Boundary terms in a cluster bound for the spinless t–V model on the ladder with decorated rungs at n = 1/3

Spinless fermions move on an infinite one-dimensional lattice with sites A, B and C in each cell. Each cell's bonds, with the far end's cell offset in brackets, are of two types:
  α (legs): A–A(1), C–C(1), with t = 1
  β (rungs): A–B, B–C, with t = 1.5
Coordination numbers are 3 for A and C, and 2 for B.

  H = Σ_bonds [−t T_ij + V n_i n_j],

with T_ij = c†_i c_j + h.c. and n_i = c†_i c_i. Here V = 6. There are n = 1/3 fermions per site, or 1 per cell, and e is the ground-state energy per site.

Take the cluster A0 A1 B1 A2 B2 A3, with sites numbered 1 to 6 in that order. Sites are named by position, so B1 is site B of cell 1. Which equalities between the means of equivalent operators raise its lower bound on e most, starting from equal weights?

Bounds are rounded outwards (lower ones down, upper ones up). Gaps and percentages come from the printed numbers.

Averaging a ground state over the lattice's symmetries keeps its energy and gives equivalent terms equal means. The equivalent sites are A ~ C. So if a cluster operator h has the same total coefficient, for each type of term, as one cell of H − μ Σ n_i, then 3e − μ = ⟨h⟩, which is at least the lowest level λ of h over all sectors of particle number. Each bound has its own best μ, and a cluster's means refer to a mixture of the lowest states of h with the right density. The cluster has the bonds α 12 24 46, β 23 45. Equal weights give
  h = −(2/3)(T_12 + T_24 + T_46) − 1.5(T_23 + T_45) + 4(n_1 n_2 + n_2 n_4 + n_4 n_6) + 6(n_2 n_3 + n_4 n_5) − μ[0.5(n_1 + n_2 + n_3 + n_4 + n_5 + n_6)],
and e ≥ −0.9279 at μ ≈ 0.00. The largest sector has 20 states. Some of the means that should agree are (uncertified)
  T_12 0.373, T_24 0.088;
  n_1 n_2 0.0005, n_2 n_4 0.064;
  n_1 0.110, n_2 0.341.

Upper bounds come from trial states. Uncorrelated sites, filled at random, have energy 8/9. A Hartree–Fock state in a doubled cell (densities that differ by up to 0.39 on equivalent sites) gives e ≤ −0.5919. A matrix-product state of bond dimension 16 gives e ≤ −0.6271. A gap is the distance from a lower bound to −0.6271, relative to the energy 8/9 + 0.6271 ≈ 1.5160 gained over the uncorrelated sites.

If operators F and G are equivalent in the lattice, a multiple of F − G may be added to h, and the best one forces ⟨F⟩ = ⟨G⟩. Below, operators are averaged over the permutations generated by (1 6)(2 4)(3 5). For the five types of operator whose means disagree most, among simple ones on up to three orbitals, imposing just the most violated relation gives
  T_13 − T_25, with mean 0.462: e ≥ −0.8552;
  T_12 − T_24, with mean 0.285: e ≥ −0.8925;
  n_2 T_45 − n_1 T_23, with mean 0.243: e ≥ −0.7868;
  n_2 − n_1, with mean 0.231: e ≥ −0.8828;
  n_2 n_5 − n_1 n_3, with mean 0.229: e ≥ −0.7883.
Each step below makes such trials and keeps the best, reoptimizing all coefficients. An arrow is a translation, and ~ another symmetry.
step | F | G | their sites | ⟨F⟩, ⟨G⟩ before | both after | lower bound | its rise as a share of the starting gap
1 | n_2 T_45 | n_1 T_23 | A1 A2 B2 → A0 A1 B1 | 0.243, 0.0001 | 0.026 | −0.7868 | 47%
2 | T_13 | T_25 | A0 B1 → A1 B2 | 0.557, 0.116 | 0.162 | −0.7502 | 12%
3 | n_2 | n_1 | A1 → A0 | 0.271, 0.138 | 0.264 | −0.7257 | 8.1%
4 | n_1 T_34 | n_2 T_56 | A0 B1 A2 → A1 B2 A3 | 0.064, 0.053 | 0.060 | −0.7254 | 0.1%
5 | n_1 n_3 | n_2 n_5 | A0 B1 → A1 B2 | 0.126, 0.121 | 0.122 | −0.7254 | 0%
6 | n_3 T_24 | n_3 T_12 | B1 A1 A2 ~ B1 A0 A1 | 0.023, 0.019 | 0.022 | −0.7253 | 0.03%

Steps 1, 2, 4, 5 and 6 bring in operators that h did not contain. Rounded to three decimals, the final certificate, at μ = −0.313, adds to h
  0.836(n_2 T_45 − n_1 T_23) + 0.691(T_13 − T_25) + 0.827(n_2 − n_1) + 0.104(n_1 T_34 − n_2 T_56) + 0.082(n_1 n_3 − n_2 n_5) + 0.071(n_3 T_24 − n_3 T_12).
With 0, 1, 2, … fermions the lowest levels are about 0.00, −1.863, −1.863, −1.863, −1.67, 9.61, 24.94. The proved minimum gives e ≥ [−1.8630 − 0.313]/3 ≥ −0.7254. A separate certificate, not shown, has less rounded coefficients, and its own minimum over all particle numbers gives −0.7253.

Optimizing the weights of H's terms imposes 3 relations and gives −0.7609. Whole families add to that:
family | more relations | lower bound | share of that gap closed
+ T_ij | 1 | −0.7326 | 21%
+ n_k T_ij | 5 | −0.7327 | 21%
+ n_i n_j | 1 | −0.7565 | 3.3%
+ n_k n_i n_j | 1 | −0.7596 | 1.0%
+ the families on up to two orbitals together | 2 | −0.7254 | 27%
+ the families on up to three orbitals together | 8 | −0.7250 | 27%
The single families' largest mismatches at the optimized weights are T_13 0.494 against T_25 0.230; n_2 T_56 0.186 against n_1 T_34 0.072; n_2 n_5 0.111 against n_1 n_3 0.058; n_1 n_2 n_3 0.0004 against n_2 n_3 n_4 0.000.
The last row took <0.1 s from a warm start, and the six chosen relations reach 99.9% of its gain over their starting point.

The gap 0.0979 of the best bound splits among the terms of H by the difference of their uncertified means:
term | coefficient per site | mean in the bound | in the best trial state | part of the gap
T_ij on α bonds | −2/3 | 0.2438 | 0.0624 | 0.121
n_i n_j on α bonds | 4 | 0.0149 | 0.0095 | −0.022
T_ij on β bonds | −1 | 0.6307 | 0.6330 | −0.002
n_i n_j on β bonds | 4 | 0.0022 | 0.0024 | 0.001

Result: −0.7250 ≤ e ≤ −0.6271, a gap of 6.5%. The lower bound comes from adding the families on up to three orbitals together, by a separate certificate that is not shown. The best mean-field energy found, −0.5919, is too high by 0.0352 to 0.1331.